The saturation field of the Hubbard model with correlated hopping on a branched chain with four sites per cell

Spin-½ electrons move on an infinite one-dimensional lattice with sites A, B, C and D in each cell. Each cell's bonds, with the far end's cell offset in brackets, are of four types:
  α: A–B
  β: A–C
  γ: B–D
  δ: C–C(1)
Coordination numbers are 2 for A and B, 3 for C, and 1 for D.

  H = Σ_bonds [−t T_ij + κ(X_ij + X_ji)] + Σ_sites U d_i,

with T_ij = Σ_σ (c†_iσ c_jσ + h.c.), n_i = n_i↑ + n_i↓, d_i = n_i↑ n_i↓ and X_ij = Σ_σ (c†_iσ c_jσ + h.c.) n_i,−σ. Here t = 1, κ = 0.4 and U = 3. There is n = 1 electron per site. A field adds −ω times the total Sᶻ. What is the least ω = ω_c at which the state with all spins up is a ground state?

Bounds are rounded outwards (lower ones down, upper ones up), and Lanczos's values of Δ up; a tiny safety margin can shift even round values. Percentages come from the printed bounds.

A lower bound on ω_c. The polarized state cannot hop, and is an eigenstate of H with energy 0 per site. If one flipped spin changes H by Δ, a dilute gas of them wins for ω < −Δ. Apply −S⁻_A + 3 S⁻_C, summed over the cells R with phase exp(ikR) at k = π. Lanczos's recursion from this state has the diagonal elements 0, 3, 5670/1901, ≈2.9521, ≈2.8796 and squared couplings 3.816, 17109/6625, ≈2.3887, ≈2.3182. Numbers marked ≈ are rounded from exact fractions, which the later steps use. Two vectors give Δ = 1.5 − √(2.25 + 3.816) ≤ −0.9629, and further ones −1.1003, −1.1250 and −1.1299.
A larger basis has every configuration, up to translation, that H reaches in a few steps from a flip within one site. With 144 of them, the lowest Δ is about −0.741 at k = 0, −0.747 at π/6, −0.772 at π/3, −0.850 at π/2, −0.981 at 2π/3, −1.091 at 5π/6 and −1.132 at π. At k = π the proved bounds are:
steps | configurations | ω_c is at least
1 | 12 | 0.9676
2 | 22 | 1.1038
3 | 36 | 1.1271
4 | 56 | 1.1309
6 | 112 | 1.1316
Going on to 304 configurations adds nothing at this precision.
The flip can also fall apart. A hole at k = π changes H by at most −2.4955, and a distant down electron at k = 0 by at most 2.5009, which together prove nothing.

An upper bound. Spread the terms of one cell of H − ωSᶻ − μ Σ n_i over equivalent places in a cluster operator h, or in several (I, II, …). The whole is then a positive sum of symmetric copies of these, so if all spins up is lowest in each, it is an exact ground state. The table has the least ω for which this was proved, with each type of term's total shared equally and with the shares optimized. In equal sharing, each of several clusters counts once for every symmetric copy that it has per cell. Sites are named by position, so B1 is site B of cell 1.
row | sites | bonds | equal weights | optimized | excess over 1.1316 | seconds
(a) | A0 B0; A0 C0; B0 D0; C0 C1 | 1α; 1β; 1γ; 1δ | 2.401 | 1.732 | 53% | 0.2
(b) | A0 B0 C0; A0 B0 D0; A0 C0 C1 | 1α 1β; 1α 1γ; 1β 1δ | 2.144 | 1.615 | 43% | 0.6
(c) | A0 B0 D0; A0 C0 C1 | 1α 1γ; 1β 1δ | 1.812 | 1.615 | 43% | 0.2
(d) | A0 B0 C0 D0; A0 B0 C0 C1 | 1α 1β 1γ; 1α 1β 1δ | 2.089 | 1.607 | 42% | 0.6
(e) | A0 B0 C0 D0; C0 A1 C1 C2 | 1α 1β 1γ; 1β 2δ | 2.300 | 1.349 | 19% | 0.4
(f) | A0 B0 C0 D0 C1 | 1α 1β 1γ 1δ | 1.680 | 1.607 | 42% | 0.2
(g) | A0 B0 C0 D0 A1 C1 | 1α 2β 1γ 1δ | 1.586 | 1.580 | 40% | 0.6
(h) | C0 A1 B1 C1 D1 C2 | 1α 1β 1γ 2δ | 1.916 | 1.336 | 18% | 0.8
(i) | A0 B0 C0 D0 A1 B1 C1 | 2α 2β 1γ 1δ | 1.580 | 1.580 | 40% | 2
(j) | A0 C0 A1 B1 C1 D1 C2 | 1α 2β 1γ 2δ | 1.649 | 1.315 | 16% | 4

Row (j) is best, and equal weights reach only 1.58. Result: 1.1316 ≤ ω_c ≤ 1.315. So no larger complex can lie more than 0.1834 per flip below the best of the trial states. The upper bound comes from row (j), by a separate certificate that is not shown.